Certified bond orders and spin densities of a C₉H₉ radical with one square in the Hubbard model

The molecule is C₉H₉, with the SMILES [CH2]C(=C)C1=CC(C=C)=C1. Its nine carbons, numbered in that order, have one π orbital each, and the nine bonds are 1–2–3, 4–5–6–7–8, 2–4, 4–9 and 6–9. The Hamiltonian is H = −t Σ hᵢⱼ + U Σ nᵢ↑nᵢ↓, where hᵢⱼ = Σσ (c†ᵢσ cⱼσ + h.c.) hops along a bond. Here t = 1 and U = 2, so energies are in units of t.

Consider the lowest state of this finite lattice model with nine π electrons and total spin S = Sᶻ = 1/2, or the equal mixture if there are several. We bound its expectation values of 12 local operators X, such as h₇₈, Sᶻ₁, n₁↑n₁↓ and S₇·S₈. A bond's order is ⟨hᵢⱼ⟩/2.

Bounds are rounded outwards (lower ones down, upper ones up). Ratios and percentages come from the printed numbers.

The Hückel levels are ±2.327, ±1.608, ±1 and 0 (three times), so nine free electrons leave an open shell, with three in the three orbitals at 0. A Lanczos vector of spin 1/2 over 15,876 determinants shows that the lowest doublet has ⟨H⟩ ≤ −6.7392, against −6.3468 for the best determinant found, a correlation energy of 0.3924. So that doublet's ⟨X⟩ lies between the least and greatest values over all moments that obey its ceiling on ⟨H⟩, make ⟨A†B⟩ a positive semidefinite matrix, and have ⟨A†Z⟩ = 0 for Z = Σnᵢ − 9 and the total Sᶻ − 1/2 and S⁺. They are also invariant under particle–hole conjugation and the four permutations of the atoms that preserve H. A and B run over 1, cᵢσ, nᵢ, nᵢ↑nᵢ↓, cᵢ↑cᵢ↓ and the spins Sᵢ and the families below, together with adjoints, spin-rotated images and i ↔ j.

level | added | moments | ⟨H⟩ ≥ | room under the ceiling | room/correlation energy | seconds for all X
1 | nᵢ↓cᵢ↑ on the 9 atoms | 263 | −7.3193 | 0.5801 | 148% | 4.4
2 | Sᶻᵢcⱼ↑ + S⁻ᵢcⱼ↓ on the 9 bonds; Sᶻᵢcₖ↑ + S⁻ᵢcₖ↓ on the 10 pairs i, k two bonds apart | 825 | −6.8166 | 0.0774 | 20% | 36
3 | c†ᵢσ cⱼσ′ and cᵢσ cⱼσ′ on the 9 bonds; c†ⱼ↓cᵢ↑cᵢ↓ on the 9 bonds; nᵢcⱼ↑ on the 9 bonds | 1886 | −6.7925 | 0.0533 | 14% | 230
4 | stationarity conditions, ⟨[H, A†B]⟩ = 0, true of any eigenstate, for A and B of the form cᵢ↑ or nᵢ↓cᵢ↑ | 1886 | −6.7887 | 0.0495 | 13% | 230

Each end of each interval on ⟨X⟩ has its own verified certificate.

X | level 1 | level 2 | level 3 | level 4 | symmetry-averaged trial state
h₁₂ | [0.55, 1.42] | [0.94, 1.31] | [0.988, 1.283] | [1.074, 1.222] | 1.165
h₂₄ | [−0.14, 1.62] | [0.50, 1.20] | [0.552, 1.133] | [0.676, 0.979] | 0.830
h₄₅ | [0.28, 1.35] | [0.70, 1.11] | [0.737, 1.079] | [0.832, 0.993] | 0.915
h₅₆ | [0.23, 1.32] | [0.66, 1.09] | [0.704, 1.050] | [0.799, 0.961] | 0.881
h₇₈ | [0.31, 2.00] | [1.10, 1.79] | [1.182, 1.754] | [1.328, 1.642] | 1.526
h₇₈ − h₂₄ | [−0.72, 1.82] | [0.15, 1.11] | [0.248, 1.045] | [0.476, 0.872] | 0.696
Sᶻ₁ | [−0.25, 0.35] | [−0.13, 0.34] | [−0.013, 0.315] | [0.014, 0.303] | 0.263
Sᶻ₅ | [−0.24, 0.34] | [−0.22, 0.31] | [−0.188, 0.251] | [−0.179, 0.230] | −0.093
n₁↑n₁↓ | [0.01, 0.25] | [0.061, 0.142] | [0.0670, 0.1353] | [0.0887, 0.1138] | 0.1000
n₂↑n₂↓ | [0.05, 0.38] | [0.131, 0.239] | [0.1404, 0.2304] | [0.1767, 0.1986] | 0.1864
S₂·S₄ | [−0.66, 0.66] | [−0.27, 0.01] | [−0.237, −0.020] | [−0.203, −0.037] | −0.117
S₇·S₈ | [−0.72, 0.72] | [−0.53, −0.22] | [−0.506, −0.263] | [−0.449, −0.323] | −0.399

Level 2 proves that bond 7–8 has a higher order than 2–4. No level proves that the spin density on atom 5 is negative, as in the trial state. Subtracting level 4's intervals of h₇₈ and h₂₄ would give [0.349, 0.966], 1.56 times as wide as bounding the difference itself. Stationarity narrows the intervals by 7% for Sᶻ₅ up to 76% for n₂↑n₂↓.

A worse trial state raises the ceiling. At level 3 the interval for h₂₄ then grows like this:

ceiling raised by | room | interval | width/√room
0 | 0.0533 | [0.552, 1.133] | 2.5
0.05 | 0.1033 | [0.432, 1.238] | 2.5
0.2 | 0.2533 | [0.192, 1.435] | 2.5
0.8 | 0.8533 | [−0.355, 1.794] | 2.3

From the first row to the third, the width goes as the room to the power 0.49, near the ½ expected if the least energy at fixed ⟨X⟩ is quadratic in ⟨X⟩.